The mixture A₃B in a three-dimensional trap, with Gaussian forces

Three bosons A of mass 1 and one particle B of mass 2 move in ℝ³, each with p²/2m + ½mx² (ħ = ω = 1). A pair at distance r has V = 0 for AA and V = 4 exp(−r²) for AB. E is the ground-state energy.

Bounds, including those on the pairs' levels, are rounded outwards (lower ones down, upper ones up); a tiny safety margin can shift even round values. The gap and percentages come from the printed numbers.

The total mass is 3 + 2 = 5. Post's identity makes H − 3/2 a sum of pair terms ½wp² + ½kr² + V, with k = mm′/5 and w = (m + m′)²/(5mm′). Bazley's projection certifies their levels.
pair | number | k | w | √(wk) | first order | level ≥
AA | 3 | 1/5 | 4/5 | 0.4000 | 0.6000 + 0 | 0.5999
AB | 3 | 2/5 | 9/10 | 0.6000 | 0.9000 + 1.0119 | 1.4805
So E ≥ 1.5 + 3 × 0.5999 + 3 × 1.4805 = 7.7412.

The internal kinetic energy of A₃ can be reshared, since any normalized mix of pᵢ − P/N, pⱼ − P′/N′ and two species' relative momentum is conjugate to r, with P and P′ their total momenta. A share s from N bosons of total mass M gives like pairs w = 4s/M, and n unlike pairs √w = Σ√(s(N − 1)²/Mn) + √((M + M′)²/5MM′n). A gives 0.74 (was 3/5) to AA and 0.26 (was 2/5) to AB (80 ms to optimize).
pair | w, rounded down | √(wk) | first order | level ≥
AA | 0.74 × 4/3 ≥ 0.98666 | 0.4442 | 0.6663 + 0 | 0.6663
AB | [√(0.26 × 4/9) + √(5/18)]² ≥ 0.75165 | 0.5483 | 0.8225 + 1.0958 | 1.4238
Now E ≥ 1.5 + 3 × 0.6663 + 3 × 1.4238 = 7.7703.

From above take exp(−½Σar²), with a = 0.21 for AA and 0.18 for AB. A pair has ⟨r²⟩ = (3/2)R and ⟨exp(−r²)⟩ = (1 + R)^(−3/2), where R is its resistance in a network of conductances a. Modes within A have stiffness 3 × 0.21 + 1 × 0.18 = 0.81. Energies are rounded up.
pair | R | (3/4)a(1/m + 1/m′) | (3/4)kR | ⟨V⟩ | all such pairs
AA | 2/0.81 ≈ 2.469 | 0.3150 | 0.3704 | 0 | 2.0562
AB | (2/3)/0.81 + 1/0.5400 ≈ 2.675 | 0.2025 | 0.8025 | 0.5678 | 4.7184
With the centre of mass, E ≤ 8.2746.

So 7.7703 ≤ E ≤ 8.2746. The gap 0.5043 is 30% of the trial state's Σ|⟨V⟩| = 1.70, and resharing closed 5% of Post's. Gaussians of the unrounded widths overshoot the reshared levels by totals of 0.0114 for AA and 0.4718 for AB, leaving 0.0211 for the trial state's extra kinetic energy and rounding.

Changing only AB gives:
V for AB | A's share to AB | Post | reshared | upper
−4 exp(−r²) | 0.8 | 1.175 | 1.694 | 1.811
2 exp(−r²) | 0.26 | 7.126 | 7.155 | 7.298
8 exp(−r²) | 0.3 | 8.391 | 8.407 | 9.724